Quantum bond vibrations in a C₂₅H₁₅⁺ skeleton with six six-membered rings

In a Su–Schrieffer–Heeger model without Coulomb terms, 24 π electrons in all, each of spin ½, move on 25 carbon atoms, bonded along 1–2–3–4–5–6–7–8–9–10–11–12–13–14–1, 3–12, 5–10, 6–25–24–23–22–7, 8–21–20–19–18–9, 11–17–16–15–13. The one-electron matrix h has −t on each of the 30 bonds, and each t is the coordinate of its own untruncated oscillator, with the potential (t − 1)²/κ and the quantum ω. In units of an unstrained bond's hopping, κ = 0.5 and ω = 0.1. Enclose the ground energy E, counted from the free oscillators' zero-point energy.

Bounds are rounded outwards (lower ones down, upper ones up), and both terms of a bond's energy are rounded so as to lower it. The tables' gaps come from the printed numbers.

At t = 1, det(x + h) = x(x − 1)(x + 1)(x²² − 29x²⁰ + 361x¹⁸ − 2541x¹⁶ + 11212x¹⁴ − 32483x¹² + 62881x¹⁰ − 81097x⁸ + 68075x⁶ − 35319x⁴ + 10177x² − 1235). The occupied Hückel levels are −2.607, −2.324, −1.980, −1.793, −1.728, −1.324, −1.262, −1.220, −1.000, −0.907, −0.742, −0.689, which give −35.152. A Lewis structure that doubles 1–14, 3–4, 5–10, 6–25, 7–22, 8–21, 9–18, 11–17, 12–13, 15–16, 19–20, 23–24, at t = 1.5, gives E ≤ −12·2.5 = −30.

At any geometry the electrons' energy is at least −tr|X| − μ, with X = h − μ, and tr|X| ≤ tr(A + XA⁻¹X)/2 for every matrix A > 0. That is quadratic in the t's, so H lies above a set of softened harmonic oscillators. For μ = 0 and a diagonal A, each atom adds −A/2. A bond gains −ct², with c the mean of 1/A on its two atoms, and its ground energy is −c/(1 − κc) + (ω/2)(√(1 − κc) − 1).
A = 2.1, as in McClelland's bound, gives E ≥ −25·1.05 − 30(0.625 + 0.0064) = −45.192. Better, take A = 1.9 on the 15 atoms with two bonds and 2.3 on the ten atoms with three bonds:
ten bonds of type 2–2: c = 10/19, 1 − κc = 14/19, energy −0.7143 − 0.0071
ten bonds of type 2–3: c = 210/437, 1 − κc = 332/437, energy −0.6326 − 0.0065
ten bonds of type 3–3: c = 10/23, 1 − κc = 18/23, energy −0.5556 − 0.0058
So E ≥ −(15·1.9 + 10·2.3)/2 − 10·0.7214 − 10·0.6391 − 10·0.5614 = −44.969.

From above, relaxing the bonds to t = 1 + κp, with p the bond order, moves the levels to −3.31, −2.99, −2.59, −2.32, −2.26, −1.72, −1.62, −1.59, −1.31, −1.20, −0.98, −0.93, at an elastic cost of 5.246. From the unrounded levels, that determinant gives E ≤ −40.392, and mixing in states with one phonon and one electron–hole pair gives E ≤ −40.468 (60 ms). The unrounded levels' HOMO–LUMO gap goes from 0.689 to 0.928. The tables give upper minus lower bound relative to the upper bound's gain over Hückel, here 5.316. The choice A = |X|, with μ at the Fermi level, makes the inequality exact at one geometry. At the relaxed one its diagonal is 1.79, 1.68, 2.07, 1.62, 2.03, 2.01, 2.02, 2.01, 2.03, 1.94, 2.04, 2.00, 2.07, 1.67, 1.68, 1.79, 1.69, 1.72, 1.77, 1.76, 1.73, 1.73, 1.77, 1.77, 1.73. The first two rows are worked above, and each later bound is a separate certificate with a full matrix A.
A | E ≥ | gap
a number | −45.192 | 89%
by number of bonds | −44.969 | 85%
|X| with every t ≈ 1.29 | −40.756 | 5.4%
|X| at the relaxed geometry | −40.714 | 4.6%
optimized (0.1 s) | −40.700 | 4.4%

At the relaxed geometry the comparison potential touches the true one and is convex, so for classical nuclei that geometry is the global minimum (to 10⁻⁶ in energy). The optimized A leaves frequencies of 0.69 to 0.88 times ω. Against the determinant it loses 0.308, 1.8% of that in the potential's minimum and 98.2% in zero-point energy, while the phonon admixture gains 0.076. Uncertified:
bonds | Hückel p | relaxed t | mean t in the lower bound
1–2 | 0.67 | 1.33 | 1.33
1–14 | 0.67 | 1.34 | 1.34
2–3, 3–4 | 0.56 | 1.28 | 1.28
3–12 | 0.51 | 1.26 | 1.25
4–5 | 0.62 | 1.32 | 1.31
5–6 | 0.42 | 1.20 | 1.20
5–10 | 0.55 | 1.28 | 1.28
6–7 | 0.56 | 1.29 | 1.28
6–25, 8–21 | 0.61 | 1.30 | 1.30
7–8 | 0.43 | 1.20 | 1.20
7–22 | 0.60 | 1.30 | 1.30
8–9 | 0.54 | 1.28 | 1.28
9–10 | 0.47 | 1.23 | 1.23
9–18, 11–17 | 0.58 | 1.29 | 1.29
10–11 | 0.49 | 1.24 | 1.24
11–12 | 0.54 | 1.27 | 1.27
12–13 | 0.53 | 1.27 | 1.26
13–14, 13–15 | 0.55 | 1.27 | 1.27
15–16 | 0.68 | 1.34 | 1.34
16–17 | 0.66 | 1.33 | 1.33
18–19 | 0.70 | 1.35 | 1.35
19–20 | 0.63 | 1.31 | 1.31
20–21, 24–25 | 0.69 | 1.35 | 1.34
22–23 | 0.69 | 1.35 | 1.35
23–24 | 0.64 | 1.31 | 1.31

one change | range of relaxed t | E ≥, relaxed A | E ≥, optimized A | E ≤ | gap
ω = 0.03 | as above | −40.489 | −40.486 | −40.416 | 1.3%
ω = 0.3 | as above | −41.356 | −41.285 | −40.597 | 13%
ω = 0.5 | as above | −41.999 | −41.841 | −40.705 | 20%
ω = 1 | as above | −43.605 | −43.147 | −40.916 | 39%
κ = 0.1 | 1.04 to 1.07 | −36.271 | −36.270 | −36.218 | 4.9%
κ = 0.2 | 1.08 to 1.14 | −37.386 | −37.382 | −37.282 | 4.7%
κ = 0.3 | 1.12 to 1.21 | −38.498 | −38.491 | −38.345 | 4.6%
κ = 1.2 | 1.43 to 1.86 | −48.436 | −48.381 | −47.886 | 3.9%
κ = 1.5 | 1.52 to 2.09 | unstable | −51.667 | −51.063 | 3.8%